Completing the square for a particle on the 3-sphere

(a) A particle on the unit 3-sphere has H = −∇² + V with V = 2 cos θ + 10 cos³θ (ħ²/2m = 1), where θ is the angle from a pole. E₀ is its lowest energy. Bound E₀ from below by factorizing H, and from above by a trial state.
(b) As in (a), with V = 16 cos θ + 10 cos³θ.

Bounds are rounded outwards (lower ones down, upper ones up). Gaps, and the percentages by which bounds miss, come from the rounded numbers as printed.

(a) The ground state has no node, so work among functions of θ alone. Here ∇²ψ = ψ″ + 2ψ′ cot θ, with weight sin²θ. With c = cos θ ∈ [−1, 1], V = 10c³ + 2c.

For real W(θ), integrating ‖ψ′ + Wψ‖² by parts gives H = A†A + U, with A = d/dθ + W and U = V + div W − W², where div W = W′ + 2W cot θ. As A†A ≥ 0, E₀ ≥ inf U, and a number lies under U if the difference can be written with no negative term.

With W = ac sin θ, U = a²c⁴ + 10c³ + (4a − a²)c² + 2c − a, and inf U is largest near a = 2.84. For W = 3c sin θ,
  div W = 12c² − 3 and W² = 9c² − 9c⁴
  U = 9c⁴ + 10c³ + 3c² + 2c − 3
  U + 17/4 = 9c⁴ + 10c³ + 3c² + 2c + 5/4 = 9(c² + 5c/9 − 1/8)² + (89/36)(c + 117/178)² + 235/5696 ≥ 0
so E₀ ≥ −17/4 = −4.25.

With W = (bc + a) sin θ, U = b²c⁴ + (2ab + 10)c³ + (a² − b² + 4b)c² + (−2ab + 3a + 2)c − a² − b, and inf U is largest near a = −1.30 and b = 1.53. For W = (23c/15 − 13/10) sin θ,
  div W = 92c²/15 − 39c/10 − 23/15 and W² = −529c⁴/225 + 299c³/75 + 119c²/180 − 299c/75 + 169/100
  U = 529c⁴/225 + 451c³/75 + 197c²/36 + 313c/150 − 967/300
  U + 703/200 = (c + 3/8)²[(529/225)(c + 3825/4232)² + 2107/952200] + (1/32)(c + 3/4)² + 1133/307200 ≥ 0
so E₀ ≥ −703/200 > −3.52.

Upper bound. The mean energy of any trial state is at least E₀. Take ψ = 1 − c, so that ψ′ = sin θ. Averaging over the normalized measure, ⟨cⁿ⁺²⟩/⟨cⁿ⟩ = (n + 1)/(n + 4) and odd moments vanish, so ⟨c²⟩ = 1/4 and ⟨c⁴⟩ = 1/8. Then
  norm = ⟨c² − 2c + 1⟩ = 1/4 + 1 = 5/4
  kinetic = ⟨−c² + 1⟩ = −1/4 + 1 = 3/4
  potential = ⟨10c⁵ − 20c⁴ + 12c³ − 4c² + 2c⟩ = −5/2 − 1 = −7/2
and E₀ ≤ (3/4 − 7/2)/(5/4) = −11/5 = −2.2.

A more flexible state does better. Take ψ = 1 − 3c + 3c², so that ψ′ = (3 − 6c) sin θ. With ⟨c⁶⟩ = 5/64 as well,
  norm = ⟨9c⁴ − 18c³ + 15c² − 6c + 1⟩ = 9/8 + 15/4 + 1 = 47/8
  kinetic = ⟨−36c⁴ + 36c³ + 27c² − 36c + 9⟩ = −9/2 + 27/4 + 9 = 45/4
  potential = ⟨90c⁷ − 180c⁶ + 168c⁵ − 96c⁴ + 40c³ − 12c² + 2c⟩ = −225/16 − 12 − 3 = −465/16
and E₀ ≤ (45/4 − 465/16)/(47/8) = −285/94 < −3.03.

So −3.52 ≤ E₀ ≤ −3.03, a gap of 5.7% of the zero-point energy (8.57). Numerically (uncertified) E₀ ≈ −3.429. On the same scale the lower bounds −4.25 and −3.52 miss it by 9.6% and 1.1%, and the upper bounds −2.20 and −3.03 by 14% and 4.7%. In the numerical state, and for the last W, ⟨A†A⟩ makes up 41% of E₀ + 703/200 and ⟨U + 703/200⟩ the other 59%.

(b) With c = cos θ ∈ [−1, 1], V = 10c³ + 16c.

With W = a sin θ, U = 10c³ + a²c² + (3a + 16)c − a², and inf U is largest near a = −3.77. For W = −(15/4) sin θ,
  div W = −45c/4 and W² = 225/16 − 225c²/16
  U = 10c³ + 225c²/16 + 19c/4 − 225/16
  U + 59/4 = 10c³ + 225c²/16 + 19c/4 + 11/16 = (c + 1)[10(c + 13/64)² + 563/2048] ≥ 0
so E₀ ≥ −59/4 = −14.75.

Upper bound. Take ψ = 1 − 2c, so that ψ′ = 2 sin θ. Averaging over the normalized measure, ⟨cⁿ⁺²⟩/⟨cⁿ⟩ = (n + 1)/(n + 4) and odd moments vanish, so ⟨c²⟩ = 1/4 and ⟨c⁴⟩ = 1/8. Then
  norm = ⟨4c² − 4c + 1⟩ = 1 + 1 = 2
  kinetic = ⟨−4c² + 4⟩ = −1 + 4 = 3
  potential = ⟨40c⁵ − 40c⁴ + 74c³ − 64c² + 16c⟩ = −5 − 16 = −21
and E₀ ≤ (3 − 21)/2 = −9.

A more flexible state does better. Take ψ = 1 − 7c + 8c², so that ψ′ = (7 − 16c) sin θ. With ⟨c⁶⟩ = 5/64 as well,
  norm = ⟨64c⁴ − 112c³ + 65c² − 14c + 1⟩ = 8 + 65/4 + 1 = 101/4
  kinetic = ⟨−256c⁴ + 224c³ + 207c² − 224c + 49⟩ = −32 + 207/4 + 49 = 275/4
  potential = ⟨640c⁷ − 1120c⁶ + 1674c⁵ − 1932c⁴ + 1050c³ − 224c² + 16c⟩ = −175/2 − 483/2 − 56 = −385
and E₀ ≤ (275/4 − 385)/(101/4) = −1265/101 < −12.52.

So −14.75 ≤ E₀ ≤ −12.52, a gap of 19% of the zero-point energy (11.8). Numerically (uncertified) E₀ ≈ −14.184. On the same scale the lower bound misses it by 4.8%, and the upper bounds −9.00 and −12.52 by 44% and 14%. In the numerical state, ⟨A†A⟩ makes up under 1% of E₀ + 59/4 and ⟨U + 59/4⟩ the rest.